Exact dimer ground states of a spin-(5/2, 5/2, ½) chain with one dimer and a lone spin per cell

Each cell n ∈ ℤ has spins aₙ, bₙ and cₙ of lengths 5/2, 5/2 and ½ (ħ = 1), in that order. With Tₙ = aₙ + bₙ,

H = D + λV, D = Σₙ 0.5 Tₙ², V = Σₙ [bₙ·Tₙ₊₁ + cₙ·Tₙ + aₙ₊₁·Tₙ + bₙ₊₁·Tₙ].

Singlets on these dimers have energy 0. Bracket the range −λ₋ ≤ λ ≤ λ₊ in which no state is lower.

Bounds are rounded outwards (lower ones down, upper ones up), but values after ≈ are rounded to the nearest. Percentages come from the printed bounds.

If C is a spin, or a sum of spins, outside a dimer of total spin T, and has length at most ℓ, then −r T²/2 ≤ C·T ≤ ℓ T²/2, with r = 1 for ℓ = ½ and ℓ + 1 otherwise, the triplet being the worst case. H ≥ 0 as long as each dimer's term in D pays for its terms in λV.

For λ > 0, the terms of V, grouped by dimer, obey (bₙ₋₁ + cₙ + aₙ₊₁ + bₙ₊₁)·Tₙ ≥ −9 Tₙ²/2, so λ₊ ≥ 1/9.

Any state with ⟨λV⟩ < 0 wins once |λ| > ⟨D⟩/|⟨V⟩|. Trial states that gained little or nothing are left out. As a product state that repeats every two cells, couple b₁ + a₃ (spin 5) with b₂ to total spin 5/2, pointing up, so that, for example, ⟨b₁·b₂⟩ = −15/2, ⟨bᶻ₁⟩ = 15/7 and ⟨bᶻ₂⟩ = −25/14; point c₂ up and c₁, a₂ down. Per cell this has ⟨D⟩ = 5205/392 and ⟨V⟩ = −3555/98, so λ₊ ≤ 347/948 ≈ 0.3660. The best state of a finite run, with singlets and unpolarized lone spins elsewhere, gives λ₊ ≤ 0.3203 on a₁…c₂ (total spin 0). Matrix-product states of bond dimension χ give λ₊ ≤ 0.9347/3.2377 ≤ 0.2887 (χ = 8), 0.8359/3.1596 ≤ 0.2646 (χ = 16) and 0.8285/3.1837 ≤ 0.2603 (χ = 32). Sharing each term among its copies in a cluster, equally or optimally, gives these lower bounds on λ₊:

best cluster tried of each length | equal shares | optimized | short of 0.2603 by | time
a₁…b₂ | 0.194 | 0.198 | 24% | 0.2 s
c₁…b₃ | 0.194 | 0.198 | 24% | 0.4 s
c₁…c₃ | 0.186 | 0.198 | 24% | 2 s

So 0.198 ≤ λ₊ ≤ 0.2603. The lower bound comes from the row a₁…b₂, and the upper from the state with χ = 32, by separate certificates that are not printed.

For λ < 0, the terms of −V, grouped by dimer, obey −(bₙ₋₁ + cₙ + aₙ₊₁ + bₙ₊₁)·Tₙ ≥ −8 Tₙ²/2, so λ₋ ≥ 1/8.

As a product state that repeats every cell, point a₁, b₁, c₁ up. Per cell this has ⟨D⟩ = 15 and ⟨V⟩ = 40, so λ₋ ≤ 3/8 ≈ 0.3750. Clusters give these lower bounds on λ₋:

best cluster tried of each length | equal shares | optimized | short of 0.375 by | time
a₁…b₂ | 0.3279 | 0.350 | 6.7% | 0.1 s
c₁…b₃ | 0.3279 | 0.350 | 6.7% | 0.3 s
c₁…c₃ | 0.303 | 0.350 | 6.7% | 2 s

So 0.35 ≤ λ₋ ≤ 0.375. The lower bound comes from the row a₁…b₂, by a separate certificate that is not printed.